Ground-state conditions that use the Hamiltonian: 6 electrons in 6 orbitals of the molecule C=C(C)C(C)=N

The molecule C₅H₉N (SMILES C=C(C)C(C)=N, with its heavy atoms numbered from the left). Bond lengths in Å: C1–C2 1.33; C2–C4 1.49; C4–N 1.26. We keep 6 electrons in 6 atom-centred combinations of RHF/6-31G orbitals, and freeze the other 40. They are 1 = sp(C2→C4), 2 = sp(C4→C2), 3 = p(C4), 4 = p(N), 5 = p(C1), 6 = p(C2).

H = Σ h_pq E_pq + ½ Σ (pq|rs)(E_pq E_rs − δ_qr E_ps), where E_pq = a_p†a_q + b_p†b_q, and a and b annihilate up and down electrons. Our bounds are for this finite model, defined by these rounded integrals, with h_pq = h_qp, (pq|rs) = (qp|rs) = (rs|pq) and all others zero. Repulsion integrals under 2 were replaced by their mean field. All energies are in millihartree.
h11 = −2407, h22 = −2428, h33 = −2157, h44 = −1773, h55 = −1603, h66 = −2128, h12 = −514, h13 = 3, h14 = −3, h15 = −2, h16 = −10, h23 = 7, h24 = 2, h25 = 2, h26 = −5, h34 = −139, h35 = 5, h36 = −87, h45 = −3, h46 = 7, h56 = −128
(11|11) = 819, (11|22) = 513, (11|33) = 382, (11|44) = 239, (11|55) = 314, (11|66) = 626, (22|22) = 829, (22|33) = 629, (22|44) = 334, (22|55) = 232, (22|66) = 383, (33|33) = 636, (33|44) = 354, (33|55) = 205, (33|66) = 310, (44|44) = 708, (44|55) = 172, (44|66) = 206, (55|55) = 596, (55|66) = 333, (66|66) = 636
(12|12) = 14, (13|13) = 3, (16|16) = 70, (23|23) = 72, (26|26) = 3, (34|34) = 6, (36|36) = 3, (56|56) = 6
(11|12) = 14, (11|34) = −8, (11|46) = 2, (11|56) = −21, (22|12) = 16, (22|34) = −20, (22|56) = −7, (33|34) = −13, (33|36) = −6, (33|56) = −4, (44|12) = −6, (44|16) = 5, (44|25) = 2, (44|26) = 3, (44|34) = −16, (44|36) = −3, (44|45) = 3, (44|46) = 3, (55|12) = −2, (55|13) = −2, (55|23) = −6, (55|36) = −2, (55|45) = 2, (55|56) = −12, (66|12) = −2, (66|34) = −5, (66|36) = −6, (66|46) = 2, (66|56) = −14
(12|36) = 4, (13|16) = 6, (13|23) = 4, (13|26) = 2, (15|16) = −6, (16|23) = 16, (16|26) = 3, (23|24) = −6, (23|26) = 6

We want to raise a lower bound on the energy E of the lowest singlet by using that it is an eigenstate, and not just any state. The variational 2-RDM (two-electron reduced density matrix) lower bound, or bootstrap, is a semidefinite program. Its unknowns are the one- and two-body moments (expectation values), and it minimizes ⟨H⟩ under conditions that the true state meets. The moments that it finds, the minimizer, need not be those of any state. They can be taken real, and averaged over spin rotations. They obey the sum rules ⟨N⟩ = 6, ⟨E_pq N⟩ = 6⟨E_pq⟩ and ⟨S²⟩ = 0, with ⟨b_p†a_q S₊⟩ = 0 since S₊ = Σ a_p†b_p annihilates a singlet. The usual conditions are ⟨O†O⟩ ≥ 0 for every O that removes two electrons (the P condition), adds two (Q) or moves one (G), and each splits into a singlet and a triplet block by the spin of O. We first tried the removal, attachment and spin-flip conditions below on top of P, Q and G, with thresholds just under the exact ones, but together they closed under 1% of the gap. So, to give them more to do, we start with P alone. At each step we try further conditions, going on to larger ones, up to a limit, if none gains much. We shortlist them by their results, and from that list keep the cheapest that gains at least three quarters as much as the best.

For orbital 1, say, α1 = a1†a1, β1 = b1†b1, α1′ = 1 − α1, n1 = E11, m1 = 2 − n1, q1 = n1 − 1, S1 is its spin, and s1 projects on single occupation. A configuration lists the number of electrons in each orbital. The upper bound comes from a trial state, here the lowest singlet eigenvector, at −8700.246. Its main configurations, with their weights rounded down, are 111111 25.5%, 201111 9.4%, 021111 9.3%, 110211 8.5%, 111120 6.4%, 111102 4.9%. Numbers are computed in floating point unless they are called proved. Proved bounds are rounded outwards. Unproved energies and gains can be off by 1 in their last digit, as we round them so that they add up. Working uses the printed numbers, an expectation value given without working uses the unrounded moments, and a 0 may be a small number rounded.

If O takes the state into sectors whose energies are all at least E + Δ, then ⟨O†[H, O]⟩ ≥ Δ⟨O†O⟩. With O a combination of single annihilators (removal) or creators (attachment), this is a matrix condition on the two-body moments, as in the extended Koopmans theorem. For spin flips, O is a combination of the a_p†b_q, and we add the same inequality for O†, which cancels the three-body terms.

We need proved thresholds Δ. The trial state proves E ≤ −8700.246, and P, Q and G prove these bounds on the neighbouring sectors, all rounded outwards.
Removing an electron gives a doublet, at least −8331.663. So removal energies are at least −8331.663 − (−8700.246) ≥ 368.
Adding an electron gives a doublet, at least −8496.058. So attachment energies are at least −8496.058 − (−8700.246) ≥ 204.
Flipping a spin gives a triplet, at least −8561.173. So spin-flip energies are at least −8561.173 − (−8700.246) ≥ 139.

Step 1. P alone gives −10238.287, which leaves a gap of 1538.041. We show a few of the moments, rounded, in units of 10⁻³. We mostly pick ones that differ a lot from the trial state's, or that a test below depends on.
moment | meaning | trial state | minimizer
q5 | excess electrons in p(C1) | 26 | −995
s4 | p(N) singly occupied | 674 | 2684
q1q4 | excess electrons in sp(C2→C4) times excess electrons in p(N) | −16 | 5500
q5q6 | excess electrons in p(C1) times excess electrons in p(C2) | −297 | 987
S1·S4 | spin correlation of sp(C2→C4) and p(N) | 16 | −1388
E21 | an electron from sp(C2→C4) to sp(C4→C2) | 985 | 1363
E43 | an electron from p(C4) to p(N) | 890 | 901
Against the trial state, the minimizer changes the terms of H that move no electrons by −1385.73. Among the others, it saves most on moving an electron from sp(C2→C4) to sp(C4→C2) (−466.01).

The largest Δ at which each condition holds in the trial state is 396 for removal, 233 for attachment and 190 for spin flips, and in the minimizer 484, −290 and −4. That leaves out the eigenvectors of the right-hand side's matrix with eigenvalues under 0.0001.

At each step we search separately for broken removal, attachment and spin-flip inequalities, and reserve up to two numbered tests for them in this step, and up to one in each later step, even if other kinds of test promise more. To find the other numbered tests, we scan thousands of simple inequalities at the minimizer, and pick a few that it breaks, favouring short ones with a large estimated gain.

(1) This tests the energy of adding an electron to p(C1), with O = a5†. We write out the commutator's largest terms, with the moments as plain numbers, and add the others last.
⟨O†[H, O]⟩ = ⟨−175 + 175 q5 + 157 q1 − 157 q1q5 + 165 q6 − 165 q5q6 − 86 q4q5 + …⟩ = −175 + 175(−0.9945) + 157(1.1049) − 157(−1.1026) + 165(−0.9921) − 165(0.9867) − 86(−1.6875) + (−26.38) ≈ −210.22
⟨O†O⟩ = ⟨½ − ½ q5⟩ = 0.9973
With Δ = 204, ⟨O†[H, O]⟩ − Δ⟨O†O⟩ = −210.22 − 204(0.9973) ≈ −413.67, which is impossible. The trial state gives 41.54.

(2) This tests the energy of flipping a spin in sp(C2→C4), sp(C4→C2) and p(N), with O = −a1†b1 − a2†b2 + a4†b4.
⟨[O†, [H, O]]⟩ = ⟨201 E43 + 8 E43q1 − (28/3) E21 − 13 E43m3 + 38 E23E42 + 36 E43q2 + 192 S2·S3 + …⟩ = 201(0.9011) + 8(2.4667) − (28/3)(1.3628) − 13(0.9009) + 38(−0.2383) + 36(0.232) + 192(−0.0432) + 4.52 ≈ 171.95
⟨O†O + OO†⟩ = ⟨s1 + s2 + s4 + (8/3) S1·S2 − (8/3) S1·S4 − (8/3) S2·S4⟩ = 11.037
With Δ = 139, ⟨[O†, [H, O]]⟩ − Δ⟨O†O + OO†⟩ = 171.95 − 139(11.037) ≈ −1362.19, which is impossible. The trial state gives 66.72.

(3) An odd number of electrons in sp(C2→C4) and p(C1) leaves a net spin. With Y = q1 − 2 q4 − q5 + 1 and T = S1 + S5, Y + 2Tz is odd, so its square is at least 1, and averaging over rotations gives 3Y² + 4T² ≥ 3.
⟨Y²⟩ = ⟨7 + 2 q1 − 4 q4 − 2 q5 − s1 − 4 s4 − s5 − 4 q1q4 − 2 q1q5 + 4 q4q5⟩ = 7000 + 2(1105) − 4(1684) − 2(−995) − 2105 − 4(2684) − 5 − 4(5500) − 2(−1103) + 4(−1688) = −34928
⟨T²⟩ = ⟨¾ s1 + ¾ s5 + 2 S1·S5⟩ = ¾(2105) + ¾(5) + 2(−2) = 1578.5
⟨3Y² + 4T² − 3⟩ = 3(−34928) + 4(1578.5) − 3000 = −101470, which is impossible. The trial state gives 7843.

We can ask that a few orbitals have a positive reduced density matrix, with only the electron numbers and spins that the other orbitals can complete. Its higher moments are new unknowns, shared with any other condition on those orbitals.
A condition's cost is its number of Lagrange multipliers: one for an equation or inequality, and r(r + 1)/2 for each spin block with r rows, which makes 2034 for P, Q and G. Its least eigenvalue is that of its matrix at the current minimizer, in the moments' units, with a row for each distinct product of operators. Its gain is the rise in the bound when we add it and solve again. A density matrix has a row for each allowed state. Higher moments are chosen to make the least eigenvalue as large as possible, even where kept conditions share them.
To search for good orbitals for a type of condition, we estimate the gains of many choices, solve with up to three of the most promising, and list the best. Other candidates may just take the orbitals of a numbered test. In all we solve with 16 conditions, and list 12. From a long list like this one we also drop some at random, but never the best of all.
condition | cost | least eigenvalue | gain
(1) alone | 1 | – | 127.038
(2) alone | 1 | – | 504.949
removal energies ≥ 368 | 21 | – | 0.000
attachment energies ≥ 204 | 21 | – | 249.913
density matrix of {1,2,4} | 105 | −335 | 716.492
density matrix of {1,4,5} | 105 | −225 | 669.956
(3) for every choice of orbitals | 120 | – | 907.490
triplet Q | 120 | −500 | 660.804
singlet Q | 231 | −1994 | 1182.374
spin-flip energies ≥ 139 | 666 | – | 785.730
triplet G | 666 | −2993 | 1310.023
singlet G | 666 | −5986 | 1519.029
We keep singlet Q, and the gap falls to 355.667.

Step 2.
moment | meaning | trial state | minimizer
q2q5 | excess electrons in sp(C4→C2) times excess electrons in p(C1) | −18 | 1337
S3·S5 | spin correlation of p(C4) and p(C1) | 20 | −467
S3·S6 | spin correlation of p(C4) and p(C2) | −36 | 502
E43 | an electron from p(C4) to p(N) | 890 | 563
E61E32 | electrons from sp(C2→C4) to p(C2) and from sp(C4→C2) to p(C4) | 2 | −168

(4) This tests the energy of flipping a spin in p(C4) and p(C2), with O = a3†b3 + a6†b6.
⟨[O†, [H, O]]⟩ = ⟨185 E43 + 172 E65 + (560/3) S1·S6 + 192 S2·S3 − (28/3) E21 + 16 S5·S6 + 16 S3·S4 + …⟩ = 185(0.5629) + 172(0.5618) + (560/3)(−0.0782) + 192(−0.0722) − (28/3)(0.8579) + 16(−0.366) + 16(−0.3631) + 10.37 ≈ 163
⟨O†O + OO†⟩ = ⟨s3 + s6 + (8/3) S3·S6⟩ = 3.0011
With Δ = 139, ⟨[O†, [H, O]]⟩ − Δ⟨O†O + OO†⟩ = 163 − 139(3.0011) ≈ −254.15, which is impossible. The trial state gives 134.06. Mixing in 254.15/388.21 ≈ 65% of the trial state would repair it, so alone it can close at most that much of the gap.

(5) An orbital that is empty or doubly occupied acts as a spin ½ (Anderson's pseudospin), which adding a pair flips. W = ¼[(n2 − 1)(n5 − 1) − (E25² + E52²)] is a product of the pseudospins of sp(C4→C2) and p(C1). It is ¼ or −¾ if neither is singly occupied, and otherwise 0. So W ≤ ¼(1 − s5).
⟨¼(1 − s5) − W⟩ = ⟨¼ − ¼ s5 − ¼ q2q5 + ½ E52²⟩ = 250 − ¼(836) − ¼(1337) + ½(−7) ≈ −297, which is impossible. The trial state gives 80. So alone it can close at most 297/377 ≈ 79% of the gap.

Erdahl's T2 condition is ⟨O†O + OO†⟩ ≥ 0 for any sum O of products of a creator followed by two annihilators. The three-body terms cancel. Braces limit O to some orbitals. Doublet or quartet limits O to that spin. The stability condition is ⟨[O†, [H, O]]⟩ ≥ 0 for every combination O of the E_pq, which keeps N and S and so can't lower the energy.
We solve with 15 conditions, and list 11.
condition | cost | least eigenvalue | gain
(4) alone | 1 | – | 30.560
(5) alone | 1 | – | 54.946
attachment energies ≥ 204 | 21 | – | 0.000
removal energies ≥ 368 | 21 | – | 0.000
quartet T2 on {3,4,6} | 45 | −363 | 71.051
density matrix of {1,4,6} | 105 | −52 | 137.036
triplet Q | 120 | −359 | 197.642
spin-flip energies ≥ 139 | 666 | – | 94.030
singlet G | 666 | −1143 | 343.183
triplet G | 666 | −235 | 193.998
stability condition | 666 | – | 0.000
The last addition has cut the gain of attachment energies ≥ 204 from 249.913 to 0.000. We keep singlet G, and the gap falls to 12.484.

Step 3.
moment | meaning | trial state | minimizer
S3·S5 | spin correlation of p(C4) and p(C1) | 20 | 61
S4·S6 | spin correlation of p(N) and p(C2) | 21 | 63
E63 | an electron from p(C4) to p(C2) | 223 | 243
E21E65 | electrons from sp(C2→C4) to sp(C4→C2) and from p(C1) to p(C2) | 921 | 949
E61E25 | electrons from sp(C2→C4) to p(C2) and from p(C1) to sp(C4→C2) | −441 | −388

(6) This tests the amplitude for moving two electrons from sp(C2→C4) and p(C1) to sp(C4→C2) and p(C2) with the T2 operators u = E25a5, v = E15a6 and w = E25a3, writing (u,v) for ⟨u†v + vu†⟩.
(u,u) = ⟨½ − ½ s5 − ½ q2q5⟩ = 500 − ½(693) − ½(−19) = 163
(v,v) = ⟨½ − ½ q1q5 − ½ q1q6 + ½ q5q6 − 2 S1·S5⟩ = 500 − ½(19) − ½(−33) + ½(−291) − 2(−42) = 445.5
(w,w) = ⟨½ − ½ q2q3 − ½ q2q5 + ½ q3q5 − 2 S2·S5⟩ = 500 − ½(−30) − ½(−19) + ½(9) − 2(43) = 443
(u,v) = ⟨−½ E21E65 − ½ E61E25⟩ = −½(949) − ½(−388) = −280.5
(u,w) = ⟨−½ E53 + ½ E53n5 − ½ E53q2 − ½ E23E52⟩ = −½(50) + ½(33) − ½(−23) − ½(−7) = 6.5
(v,w) = ⟨−½ E21E63⟩ = −½(291) = −145.5
For O = 6u + 4v + w, (O,O) = 36(163) + 16(445.5) + 443 + 48(−280.5) + 12(6.5) + 8(−145.5) = −1111, which is impossible. The trial state gives 231. So alone it can close at most 1111/1342 ≈ 83% of the gap.

We solve with 13 conditions, and list 9.
condition | cost | least eigenvalue | gain
(6) alone | 1 | – | 1.816
(6) with any coefficients | 6 | −21 | 1.847
density matrix of {1,2} | 15 | −0.20 | 0.049
attachment energies ≥ 204 | 21 | – | 0.000
removal energies ≥ 368 | 21 | – | 0.000
quartet T2 on {1,2,6} | 45 | −4.1 | 1.592
triplet Q | 120 | −2.0 | 0.358
spin-flip energies ≥ 139 | 666 | – | 0.000
triplet G | 666 | −41 | 6.333
We keep triplet G, and the gap falls to 6.151.

Step 4. The unit is now 10⁻⁴.
moment | meaning | trial state | minimizer
S1·S2 | spin correlation of sp(C2→C4) and sp(C4→C2) | −4276 | −4345
S1·S6 | spin correlation of sp(C2→C4) and p(C2) | 159 | 275
S2·S3 | spin correlation of sp(C4→C2) and p(C4) | 156 | 278
E63 | an electron from p(C4) to p(C2) | 2234 | 2397
E32² | a pair from sp(C4→C2) to p(C4) | −69 | −133
Against the trial state, the minimizer changes the terms of H that move no electrons by −10.94. Among the others, it saves most on moving an electron from p(C4) to p(C2) (−3.42).

T1 is like T2, but for products of three annihilators.
(7) This tests the amplitude for moving two electrons from sp(C2→C4) and p(C1) to sp(C4→C2) and p(C2) with the T1 operators u = a1a2b6, v = b1a2a6 and w = a1b1a5.
(u,u) = ⟨α1α2β6 + α1′α2′β6′⟩ = ⟨¼ + ¼ q1q2 + ¼ q1q6 + ¼ q2q6 + ⅓ S1·S2 − ⅓ S1·S6 − ⅓ S2·S6⟩ = 0
(v,v) = ⟨β1α2α6 + β1′α2′α6′⟩ = ⟨¼ + ¼ q1q2 + ¼ q1q6 + ¼ q2q6 − ⅓ S1·S2 − ⅓ S1·S6 + ⅓ S2·S6⟩ = 2713
(w,w) = ⟨α1β1α5 + α1′β1′α5′⟩ = ⟨½ − ½ s1 + ½ q1q5⟩ = 2197
(u,v) = ⟨−a1†b6†b1a6⟩ = ⟨⅔ S1·S6⟩ = 184
(u,w) = ⟨−a2†b6†b1a5⟩ = ⟨−⅙ E21E65 − ⅓ E61E25⟩ = −103
(v,w) = ⟨−a2†a6†a5a1⟩ = ⟨−⅙ E21E65 + ⅙ E61E25⟩ = −2258
For O = 19u − 3v − 2w, (O,O) = 361(0) + 9(2713) + 4(2197) − 114(184) − 76(−103) + 12(−2258) = −7039, which is impossible. The trial state gives 2913.

Three sets in braces give the orbitals for each of O's three factors.
We solve with 19 conditions, and list 11.
condition | cost | least eigenvalue | gain
(7) with any coefficients | 6 | −19 | 0.525
(6) with any coefficients | 6 | 26 | 0.000
attachment energies ≥ 204 | 21 | – | 0.000
removal energies ≥ 368 | 21 | – | 0.000
quartet T2 on {1,2,6} | 45 | −12 | 0.317
density matrix of {1,2,3} | 105 | −2.5 | 1.251
triplet Q | 120 | −0.48 | 0.001
T1 on {1,2,3,6} | 220 | −20 | 1.354
density matrices of {1,2,3}, {1,2,5} and {1,2,6} | 315 | −2.5 | 1.940
T2 on {1,2}†{4,5}{3,4,5,6} | 355 | −40 | 1.787
spin-flip energies ≥ 139 | 666 | – | 0.000
We keep the density matrices of {1,2,3}, {1,2,5} and {1,2,6}, and the gap falls to 4.211.

Step 5.
moment | meaning | trial state | minimizer
q4q5 | excess electrons in p(N) times excess electrons in p(C1) | −204 | −277
S3·S5 | spin correlation of p(C4) and p(C1) | 202 | 327
S4·S5 | spin correlation of p(N) and p(C1) | −470 | −624
E63 | an electron from p(C4) to p(C2) | 2234 | 2369
E32² | a pair from sp(C4→C2) to p(C4) | −69 | −146

(8) This tests the amplitude for moving an electron from p(C4) to p(C1) with the T1 operators u = a3a4b5, v = a4a5b5, w = a3b4a5 and x = a4b4a6.
(u,u) = ⟨α3α4β5 + α3′α4′β5′⟩ = ⟨¼ + ¼ q3q4 + ¼ q3q5 + ¼ q4q5 + ⅓ S3·S4 − ⅓ S3·S5 − ⅓ S4·S5⟩ = 199
(v,v) = ⟨α4α5β5 + α4′α5′β5′⟩ = ⟨½ − ½ s5 + ½ q4q5⟩ = 1411
(w,w) = ⟨α3β4α5 + α3′β4′α5′⟩ = ⟨¼ + ¼ q3q4 + ¼ q3q5 + ¼ q4q5 − ⅓ S3·S4 + ⅓ S3·S5 − ⅓ S4·S5⟩ = 3609
(x,x) = ⟨α4β4α6 + α4′β4′α6′⟩ = ⟨½ − ½ s4 + ½ q4q6⟩ = 1662
(u,v) = ⟨a5†a3 − a5†a3α4 − a5†a3β5⟩ = ⟨⅓ E53 − ½ E53n5 − ⅙ E53q4 + ⅙ E43E54⟩ = −541
(u,w) = ⟨−a4†b5†b4a5⟩ = ⟨⅔ S4·S5⟩ = −416
(u,x) = ⟨a6†b4†b5a3⟩ = ⟨⅙ E43E65 + ⅓ E63E45⟩ = −201
(v,w) = ⟨−a4†b5†b4a3⟩ = ⟨−⅙ E53 − ⅙ E53q4 − ⅓ E43E54⟩ = 696
(v,x) = ⟨−a6†b4†b5a5⟩ = ⟨−½ E45E65⟩ = 355
(w,x) = ⟨a4†a6†a5a3⟩ = ⟨⅙ E43E65 − ⅙ E63E45⟩ = 2292
For O = 9u + 3v + w − x, (O,O) = 81(199) + 9(1411) + 3609 + 1662 + 54(−541) + 18(−416) − 18(−201) + 6(696) − 6(355) − 2(2292) = −1533, which is impossible. The trial state gives 712.

We solve with 12 conditions, and list 8.
condition | cost | least eigenvalue | gain
attachment energies ≥ 204 | 21 | – | 0.000
removal energies ≥ 368 | 21 | – | 0.000
T1 on {4}{5,6}{3,4,5} | 51 | −41 | 0.533
density matrix of {3,5,6} | 105 | −4.2 | 0.921
triplet Q | 120 | −6.4 | 0.054
T1 on {3,4,5,6} | 220 | −56 | 1.383
quartet T2 on {3,4,5,6} | 300 | −56 | 1.294
spin-flip energies ≥ 139 | 666 | – | 0.000
The last addition has raised the gain of triplet Q from 0.001 to 0.054. We keep T1 on {3,4,5,6}, and the gap falls to 2.828.

How much does the threshold matter? The least spin-flip energy, from the sectors' lowest eigenvalues, is 189.0. We impose the spin-flip condition with several thresholds, valid or not.
Δ | bound at the start | with our other additions
−61 | −10238.287 | −8703.074
139 | −9452.557 | −8703.074
195 | −9329.444 | −8702.997
240 | −9218.641 | over 100 above the trial state
290 | over 100 above the trial state | over 100 above the trial state
From Δ = 240 on, a result lies above the trial state's −8700.246. So a threshold that is only guessed can give a false bound.

T2′ extends T2 by letting each of its two squares add its own single annihilators, on any of the same orbitals, to O.
Our five additions cost 2098. Leaving out each addition in turn would lose 1.199, 33.167, 1.552, 2.154 and 1.383. For comparison, P, Q and G leave 6.150 alone, or 0.115 with all of T2′.

For the conditions that we kept, the Lagrange multipliers write H as a constant plus terms with nonnegative expectation values (a sum-of-squares certificate, too long to print). Rounding them and the trial state, checking in exact arithmetic and rounding the result outwards proves −8703.075 ≤ E ≤ −8700.246.
Evaluating the certificate in the trial state shows where the remaining gap is, rounded so as to add up: 0.181 in P, 0.228 in singlet Q, 1.052 in singlet G, 0.242 in triplet G, 0.714 in the density matrices of {1,2,3}, {1,2,5} and {1,2,6} and 0.411 in T1 on {3,4,5,6}.